Raising a lower bound with batches of operators: two C–C σ bonds of malononitrile with its C3–C4 bond stretched to 2.95 Å

Malononitrile (C₃H₂N₂, SMILES N#CCC#N, with its heavy atoms numbered from the left), with its C3–C4 bond stretched from 1.45 to 2.95 Å. Bond lengths in Å: C2–C3 1.45. We keep 4 electrons in 4 atom-centred combinations of RHF/6-31G* orbitals, and freeze the other 30. They are 1 = sp(C2→C3), 2 = sp(C3→C2), 3 = p(C3→C4), 4 = sp(C4→C3).

Let a_p and b_p remove an up and a down electron from orbital p, and E_pq = a_p†a_q + b_p†b_q. Then H = Σ h_pq E_pq + ½ Σ (pq|rs) (E_pq E_rs − δ_qr E_ps) is defined by these rounded integrals, with h_pq = h_qp and (pq|rs) = (qp|rs) = (rs|pq). Any others are set to zero. That can drop small repulsion integrals, apart from their mean field, which we add to h. With that and the rounding, this H is only a model of the active space. Energies are in millihartree.
h11 = −1634, h22 = −1667, h33 = −1526, h44 = −1358, h12 = −544, h13 = 30, h14 = −1, h23 = −69, h24 = 2, h34 = −47
(11|11) = 859, (11|22) = 534, (11|33) = 384, (11|44) = 184, (22|22) = 824, (22|33) = 578, (22|44) = 213, (33|33) = 575, (33|44) = 247, (44|44) = 628
(12|12) = 15, (13|13) = 4, (23|23) = 56, (34|34) = 5
(11|12) = 19, (11|13) = −24, (11|14) = −6, (11|34) = −14, (22|12) = 12, (22|13) = −3, (22|14) = −2, (22|23) = 5, (22|34) = −26, (33|12) = −9, (33|13) = 8, (33|23) = 17, (33|34) = −18, (44|13) = 4, (44|14) = 3, (44|23) = 13, (44|34) = −5
(12|13) = −2, (13|23) = −3, (14|23) = 3, (23|24) = −4, (23|34) = 2

E₀ is the lowest energy of this finite-basis H for N↑ = 2 up and N↓ = 2 down electrons. Write u_p = a_p†a_p and d_p = b_p†b_p for the occupations. ⟨H⟩ is linear in the moments, the expectation values of normal-ordered products, which make up the reduced density matrices (RDMs). As H is real, we can take the state to be real, so that a product and its adjoint have the same moment. We also average every state over exchanging up and down, so that ⟨d1⟩ = ⟨u1⟩ and so on. Minimizing ⟨H⟩ over all values of the moments that meet a chosen set of necessary conditions is a semidefinite program, and gives a lower bound (the variational 2-RDM method, or bootstrap).

The N-representability conditions that we impose are:
- Sum rules: ⟨(N↑ − 2)X⟩ = ⟨(N↓ − 2)X⟩ = 0, where X is 1, a_p†a_q or b_p†b_q.
- Box bounds: a product of occupations has a moment between 0 and 1, and any other moment is within ±0.5.
- ⟨A†A⟩ ≥ 0 for each single operator A that is a product of one or two creators or annihilators.
- The square O†O has ⟨O†O⟩ ≥ 0 for every real combination O of the operators in a chosen basis, so that their moment matrix ⟨A†B⟩ is positive semidefinite. It has a block for each way of changing N↑ and N↓, up to exchanging them: a†a (with b†b and 1), a†b, aa, ba, a†a†, a†b†, a and a†. Complete blocks give the P (pair), Q (hole pair) and G (particle–hole) conditions.

This H is small enough to diagonalize, so we do that first. To make a trial state, we take the main kets of the exact lowest state, and optimize and round their amplitudes. This trial state, which we don't normalize, gives an upper bound. In its kets, pq creates the singlet pair a_p†b_q† + a_q†b_p†, and pp creates a_p†b_p†.
ψ = 100|12 44⟩ + 91|12 34⟩ + 87|22 44⟩ + 86|11 44⟩ + 85|11 34⟩ + 70|22 34⟩ + 23|11 33⟩ + 23|12 33⟩ + 17|22 33⟩ − 7|14 22⟩ + 6|11 24⟩ + 3|13 44⟩ + 3|14 23⟩
Its energy is U ≈ −5122.023. The orbitals hold 1.05, 0.95, 0.64 and 1.35 electrons, each rounded separately. By the gap we mean U minus the lower bound, and by a gain or loss a rise or fall of the lower bound. We also solve with complete blocks beforehand, and use that bound and E₀ to judge our progress and decide when to stop.

We start with these operators in the basis:
Complete blocks: a†a, a†a†, a†b†
The bound is then −5124.894.

For a large molecule, one solve for each operator is too slow, so here we add batches of up to 5. A candidate is an operator or small group that would give its block a negative eigenvalue at the minimizer, and its square is that of the lowest eigenvector. In each round we shortlist up to 80 candidates, by cheap estimates that use ψ. Choices are made before rounding, and ties or very near ties are broken arbitrarily. Gains, losses and computed bounds follow from the rounded gaps, so a very small gain or loss shows as zero. Moments, matrix entries, weights and other diagnostics are each rounded from unrounded values, so they can disagree in the last digits, or show as zero when small. Numbers are computed in floating point unless they are called proved. Proved bounds are rounded outwards, and the windows between them come from the printed numbers. By the minimizer we mean the optimal moments, taken near their analytic centre if they aren't unique.

If a square averages to −v at the minimizer, forcing it up to zero should raise the bound by about kv²/2, where k is its stiffness. A new operator often gains more than that, since it allows other squares too. One extra solve gives the stiffness of every square: 1/k = gᵀ(∇²Φ)⁻¹g, where g is the gradient of that average with respect to the independent moments, and Φ = −μ Σ log det is the interior-point solver's barrier, summed over the blocks and scalar inequalities, at the central path's point with μ = gap/200.

Candidates can overlap, if they push the minimizer the same way. With C_ij = g_iᵀ(∇²Φ)⁻¹g_j, the overlap of two is C_ij/√(C_ii C_jj), and a batch's joint estimate is the maximum of w·v − wᵀCw/2 over weights w ≥ 0. We fill batches in several ways: by violation per operator, by estimate per operator, by whatever adds most to the joint estimate per operator, and by estimate within each of the two most promising blocks, if that gives a full batch that is new. We then solve again for each batch and keep the best. The gains of single candidates and pairs are shown only for comparison, and the pairs are mostly those with the lowest and highest overlaps.

The dual solution is a certificate: it writes ⟨H⟩ as the bound plus nonnegative terms, such as weighted squares. A term's slack is its value in ψ, so the slacks add up to the gap and show where the bound, or ψ, falls short. In a tight certificate, an operator's square can therefore have a large weight only if the operator nearly annihilates ψ. A certificate's split into squares isn't unique, so squares that we quote in different places can come from different splits.

Round 1. The gap is 2.871.
Terms with most slack, taking at most one from each block: the square of a3†a2 + b3†b2 + 0.9 a2†a3 + 0.9 b2†b3 + … with weight 47 has 1.2.
The off-diagonal moments that lower the minimizer's energy most, relative to ψ, are ⟨a2†b3†b2a3⟩ = −0.028 (−0.006 in ψ; coefficient 112 in ⟨H⟩, counting every term with this moment), ⟨a2†b2†b3a3⟩ = −0.008 (0.000 in ψ; coefficient 112 in ⟨H⟩) and ⟨a2†a3⟩ = 0.0161 (0.0151 in ψ; coefficient −276 in ⟨H⟩).
The candidates in any of the batches:
add | lowest eigenvector of the enlarged matrix | eigenvalue −v | eigenvector's square in ψ | k | kv²/2 | gain
a1†b2, a2†b2, a4†b3, a4†b4 | 0.7 a4†b3 + 0.6 a1†b2 + 0.4 a2†b2 − 0.1 a4†b4 | −0.010 | 0.0010 | 9300 | 0.47 | 0.431
The batches:
filled by | candidates | sum of estimates | joint estimate | gain
most violated | a1†b2, a2†b2, a4†b3, a4†b4 | 0.47 | 0.48 | 0.431
highest estimates | a1†b2, a2†b2, a4†b3, a4†b4 | 0.47 | 0.48 | 0.431
best joint estimate | a1†b2, a2†b2, a4†b3, a4†b4 | 0.47 | 0.48 | 0.431
We keep a1†b2, a2†b2, a4†b3 and a4†b4. To see why a4†b3 and a4†b4 go together, note that a4†b3|12 33⟩ = a4†b4|12 34⟩. These kets have amplitudes 23 and 91 in ψ, so they cancel in a4†b3 − 0.25 a4†b4. Its square averages to 0.00021 in ψ, against 0.020 for a4†b3 alone. The new certificate has a4†b4 in the square of a4†b3 − 0.25 a4†b4 + 0.09 a1†b2 + 0.04 a2†b2, with weight 245, and its cross terms with a4†b4 supply −122 of the coefficient −188 of ⟨a3†a4⟩ in ⟨H⟩.

Round 2. The gap is 2.440.
The candidates in any of the batches:
add | eigenvector | −v | in ψ | k | kv²/2 | gain
a1†b1, a4†b2 | 0.8 a2†b2 + 0.6 a1†b2 + 0.3 a1†b1 + 0.04 a4†b4 + … | −0.00012 | 0.00046 | 1900000 | 0.014 | 0.016
a2†b1 | 0.7 a2†b2 + 0.6 a1†b2 − 0.2 a2†b1 − 0.2 a4†b3 + … | −0.00010 | 0.00031 | 580000 | 0.003 | 0.004
a2†b1, a2†b4, a3†b4 | 0.6 a2†b1 + 0.5 a4†b4 + 0.5 a3†b4 − 0.4 a2†b2 + … | −0.0024 | 0.00073 | 26000 | 0.075 | 0.088
b1a2, b2a2, b3a3, b4a3 | 0.7 b3a3 + 0.6 b2a2 − 0.4 b1a2 − 0.2 b4a3 | −0.0091 | 0.00071 | 12000 | 0.50 | 0.438
Some pairs of them:
one | other | overlap | gain from both
a1†b1, a4†b2 | a2†b1 | 0.80 | 0.018
a1†b1, a4†b2 | b1a2, b2a2, b3a3, b4a3 | −0.10 | 0.466
a2†b1 | b1a2, b2a2, b3a3, b4a3 | −0.24 | 0.512
a2†b1, a2†b4, a3†b4 | b1a2, b2a2, b3a3, b4a3 | 0.12 | 0.527
The batches:
filled by | candidates | sum of estimates | joint estimate | gain
most violated | b1a2, b2a2, b3a3, b4a3; a2†b1 | 0.503 | 0.57 | 0.512
highest estimates | b1a2, b2a2, b3a3, b4a3; a2†b1 | 0.503 | 0.57 | 0.512
best joint estimate | b1a2, b2a2, b3a3, b4a3; a2†b1 | 0.503 | 0.57 | 0.512
block a†b only | a2†b1, a2†b4, a3†b4; a1†b1, a4†b2 | 0.089 | 0.10 | 0.112
We keep a2†b1, b1a2, b2a2, b3a3 and b4a3. The operator a2†b1 − 1.1 a2†b2 takes an electron from the antibonding combination of sp(C2→C3) and sp(C3→C2), φ1 − 1.1φ2 (where φ_p is orbital p), which holds only 0.007 down electrons. So its square averages to only 0.011 in ψ, against 0.24 for a2†b1 alone. The new certificate has a2†b1 in the square of a2†b2 + 0.73 a1†b2 − 0.44 a2†b1 + 0.12 a4†b3 + …, with weight 234.

Round 3. The gap is 1.928.
Slack in each block or other part of the certificate, leaving out any that rounds to zero: a†a 1.24, a†b 0.10, ba 0.06, a†a† 0.13, a†b† 0.40.
The candidates in any of the batches:
add | eigenvector | −v | in ψ | k | kv²/2 | gain
a1†b1 | 0.7 a4†b3 + 0.5 a1†b1 + 0.3 a2†b1 − 0.2 a4†b4 + … | −0.00073 | 0.00031 | 73000 | 0.019 | 0.022
a1†b3 | 0.8 a2†b2 + 0.5 a1†b2 − 0.4 a2†b1 + 0.016 a1†b3 + … | −0.000024 | 0.00017 | 5800000 | 0.002 | 0.008
a2†b3 | 0.7 a2†b2 − 0.4 a2†b1 + 0.4 a1†b2 − 0.012 a2†b3 + … | −0.000018 | 0.00013 | 2700000 | <0.001 | 0.006
a2†b4 | 0.7 a2†b2 − 0.4 a2†b1 + 0.4 a1†b2 − 0.008 a2†b4 + … | −0.000019 | 0.00014 | 2300000 | <0.001 | 0.006
a3†b3 | 0.6 a2†b2 − 0.5 a3†b3 − 0.4 a4†b4 + 0.4 a1†b2 + … | −0.0025 | 0.00068 | 25000 | 0.078 | 0.097
a3†b4 | 0.7 a4†b3 + 0.5 a1†b2 + 0.5 a2†b2 + 0.07 a3†b4 + … | −0.000014 | 0.00020 | 450000 | <0.001 | 0.000
b3a1 | 0.7 b3a3 + 0.5 b2a2 − 0.4 b1a2 − 0.04 b3a1 + … | −0.00022 | 0.00035 | 960000 | 0.023 | 0.027
b4a1 | 0.8 b3a3 + 0.5 b2a2 − 0.4 b1a2 − 0.021 b4a1 + … | −0.00013 | 0.00039 | 1600000 | 0.014 | 0.017
b3a2 | 0.7 b3a3 + 0.5 b2a2 − 0.4 b1a2 − 0.04 b3a2 + … | −0.00021 | 0.00035 | 1100000 | 0.024 | 0.025
b4a2 | 0.8 b3a3 + 0.5 b2a2 − 0.4 b1a2 − 0.022 b4a2 + … | −0.00012 | 0.00039 | 1500000 | 0.011 | 0.016
b4a4 | 0.6 b4a3 − 0.5 b2a2 − 0.4 b4a4 + 0.4 b1a2 + … | −0.00063 | 0.00074 | 17000 | 0.003 | 0.013
Some pairs of them:
one | other | overlap | gain from both
a1†b3 | a2†b4 | 0.88 | 0.008
a2†b3 | a2†b4 | 0.99 | 0.006
a3†b3 | a3†b4 | −0.39 | 0.126
b4a1 | b4a2 | 0.98 | 0.017
The batches:
filled by | candidates | sum of estimates | joint estimate | gain
most violated | a3†b3; a1†b1; b4a4; b3a1; b3a2 | 0.147 | 0.13 | 0.257
highest estimates | a3†b3; b3a1; b3a2; a1†b1; b4a1 | 0.158 | 0.12 | 0.205
best joint estimate | a3†b3; b3a1; a3†b4; b4a4; a1†b3 | 0.106 | 0.14 | 0.214
block a†b only | a3†b3; a1†b1; a1†b3; a2†b3; a2†b4 | 0.099 | 0.10 | 0.198
block ba only | b3a1; b3a2; b4a1; b4a2; b4a4 | 0.075 | 0.026 | 0.037
We keep a1†b1, a3†b3, b3a1, b3a2 and b4a4. Note that a3†b3|12 34⟩ = −a4†b4|12 34⟩. So this ket of ψ is annihilated by a3†b3 + a4†b4. Its square averages to 0.0014 in ψ, against 0.30 for a3†b3 alone. The new certificate has a3†b3 in the square of a1†b1 + 0.64 a2†b1 + 0.6 a3†b3 + 0.55 a4†b4 + …, with weight 49.

With 14 operators added, the bound is −5123.694 and the gap is 1.671. We stop here, because little is left to gain in this way.

Gains from completing one block: a†b → 0.144; aa → 0.000; ba → 0.159.
Completing every block, which gives all of P, Q and G, would leave a gap of 1.406. Adding the T1 and T2 conditions as well, ⟨O†O + OO†⟩ ≥ 0 for every cubic O, would leave 0.332.

The sum-of-squares certificate for the conditions that we chose, rounded to rational numbers and verified in exact arithmetic, proves E₀ ≥ −5123.695. These are some of its main squares:
weight | operator | slack
392 | d2 + 0.49 b1†b2 − 0.44 b2†b1 − 0.58 + … | 0.09
368 | d1 + 0.82 u1 − 0.46 b1†b2 − 1.07 + … | 0.04
330 | u2 + 0.46 a1†a2 − 0.41 a2†a1 − 0.53 + … | 0.09
270 | a1†b2† − 0.62 a2†b1† + 0.23 a2†b2† + 0.21 a1†b1† + … | 0.08
225 | a2†b2 + 0.81 a1†b2 − 0.5 a2†b1 − 0.11 a1†b1 + … | 0.11
141 | u4 + 0.98 d4 − 0.56 a4†a3 − 1.11 + … | 0.11
The operator d2 − b2†b1 takes an electron from the antibonding combination of sp(C3→C2) and sp(C2→C3), φ2 − φ1, which holds only 0.008 down electrons. So its square averages to only 0.014 in ψ, against 0.48 for d2 alone.

With the trial state, we have proved −5123.695 ≤ E₀ ≤ −5122.023, a window of 1.672. Our earlier diagonalization gave E₀ ≈ −5122.356, so the lower bound is off by 1.339 and the upper by 0.333.